Anticommutation bounds for the Kitaev model in a field on a trivalent cage of 1 triangle, 5 quadrilaterals, 1 pentagon, 1 hexagon and 2 heptagons

With Pauli matrices X, Y, Z on 16 sites, H is the sum of
−3XᵢXⱼ on i–j = 1–4, 2–3, 5–11, 6–7, 8–9, 10–12, 13–14, 15–16
−3YᵢYⱼ on i–j = 1–16, 2–7, 3–4, 5–6, 8–15, 9–14, 10–11, 12–13
−2ZᵢZⱼ on i–j = 1–2, 3–6, 4–5, 7–8, 9–10, 11–12, 13–16, 14–15
−Zᵢ on every site
Bound its lowest eigenvalue E₀.

Bounds, including those on the stars' eigenvalues, are rounded outwards (lower ones down, upper ones up). Percentages come from the printed bounds.

The 40 terms alone give E₀ ≥ −16×3 − 8×2 − 16×1 = −80. If strings P anticommute in pairs, (Σ cP)² = Σ c². Split H into such groups, and add up their minima:
  −3X₁X₄ − 3Y₁Y₁₆ − 2Z₁Z₂ ≥ −√22
  −3X₂X₃ − 3Y₃Y₄ − 2Z₃Z₆ ≥ −√22
  −3X₅X₁₁ − 3Y₅Y₆ − 2Z₄Z₅ ≥ −√22
  −3X₆X₇ − 3Y₂Y₇ − 2Z₇Z₈ ≥ −√22
  −3X₈X₉ − 3Y₉Y₁₄ − 2Z₉Z₁₀ ≥ −√22
  −3X₁₀X₁₂ − 3Y₁₀Y₁₁ − 2Z₁₁Z₁₂ ≥ −√22
  −3X₁₃X₁₄ − 3Y₁₂Y₁₃ − 2Z₁₃Z₁₆ ≥ −√22
  −3X₁₅X₁₆ − 3Y₈Y₁₅ − 2Z₁₄Z₁₅ ≥ −√22
  the 16 terms left, one by one, ≥ −16
So E₀ ≥ −8×√22 − 16×1 ≥ −53.524.

Halving some terms between two groups does better:
  −1.5X₁X₄ − 1.5Y₁Y₁₆ − 2Z₁Z₂ ≥ −√8.5
  −1.5X₁X₄ − 1.5Y₃Y₄ − Z₄ ≥ −√5.5
  −1.5X₂X₃ − 1.5Y₂Y₇ − Z₂ ≥ −√5.5
  −1.5X₂X₃ − 1.5Y₃Y₄ − 2Z₃Z₆ ≥ −√8.5
  −1.5X₅X₁₁ − 1.5Y₅Y₆ − 2Z₄Z₅ ≥ −√8.5
  −1.5X₅X₁₁ − 1.5Y₁₀Y₁₁ − Z₁₁ ≥ −√5.5
  −1.5X₆X₇ − 1.5Y₂Y₇ − 2Z₇Z₈ ≥ −√8.5
  −1.5X₆X₇ − 1.5Y₅Y₆ − Z₆ ≥ −√5.5
  −1.5X₈X₉ − 1.5Y₈Y₁₅ − Z₈ ≥ −√5.5
  −1.5X₈X₉ − 1.5Y₉Y₁₄ − 2Z₉Z₁₀ ≥ −√8.5
  −1.5X₁₀X₁₂ − 1.5Y₁₀Y₁₁ − 2Z₁₁Z₁₂ ≥ −√8.5
  −1.5X₁₀X₁₂ − 1.5Y₁₂Y₁₃ − Z₁₂ ≥ −√5.5
  −1.5X₁₃X₁₄ − 1.5Y₉Y₁₄ − 2Z₁₄Z₁₅ ≥ −√8.5
  −1.5X₁₃X₁₄ − 1.5Y₁₂Y₁₃ − 2Z₁₃Z₁₆ ≥ −√8.5
  −1.5X₁₅X₁₆ − 1.5Y₁Y₁₆ − Z₁₆ ≥ −√5.5
  −1.5X₁₅X₁₆ − 1.5Y₈Y₁₅ − Z₁₅ ≥ −√5.5
  the 8 terms left, one by one, ≥ −8
So E₀ ≥ −8×√8.5 − 8×√5.5 − 8×1 ≥ −50.086.

Or split H into stars, each with the field on a site and half of each of its bonds. Their lowest eigenvalues are at least −2.916 for {1…16}, so E₀ ≥ −46.656.

From above, take a stabilizer state with Z₁ = Z₂ = Z₃ = Z₄ = Z₅ = Z₆ = Z₇ = Z₈ = Z₉ = Z₁₀ = Z₁₁ = Z₁₂ = Z₁₃ = Z₁₄ = Z₁₅ = Z₁₆ = +1. Then Z₁Z₂ = Z₁·Z₂ = +1, Z₃Z₆ = Z₃·Z₆ = +1, Z₄Z₅ = Z₄·Z₅ = +1, Z₇Z₈ = Z₇·Z₈ = +1, Z₉Z₁₀ = Z₉·Z₁₀ = +1, Z₁₁Z₁₂ = Z₁₁·Z₁₂ = +1, Z₁₃Z₁₆ = Z₁₃·Z₁₆ = +1 and Z₁₄Z₁₅ = Z₁₄·Z₁₅ = +1. The other 16 terms average 0, as each anticommutes with one of these (X₁X₄ with Z₁, X₂X₃ with Z₂, X₅X₁₁ with Z₅, X₆X₇ with Z₆, X₈X₉ with Z₈, X₁₀X₁₂ with Z₁₀, X₁₃X₁₄ with Z₁₃, X₁₅X₁₆ with Z₁₅, …). So E₀ ≤ −8×2 − 16×1 = −32.

A Lanczos vector on 65,536 states certifies E₀ ≤ −43.16240. Relative to that upper bound, the groups are 16% off, the stars 8.1% and the stabilizer state 26%. A moment bound minimizes ⟨H⟩ requiring only ⟨O†O⟩ ≥ 0, for O in the span of 1 and:
  the 48 single Paulis (376 moments after symmetry): E₀ ≥ −64.001, 48% off
  the 40 terms, knowing only which anticommute (Lovász): E₀ ≥ −46.648, 8.1% off
  the terms, with their true products (716 moments, 0.2 s): E₀ ≥ −44.617, 3.4% off

Uncertified means of each type of term:
term | Lovász | last relaxation | a ground state
XX | 0.515 | 0.481 | 0.428
YY | 0.515 | 0.481 | 0.427
ZZ | 0.686 | 0.649 | 0.643
Z | 0.686 | 0.695 | 0.772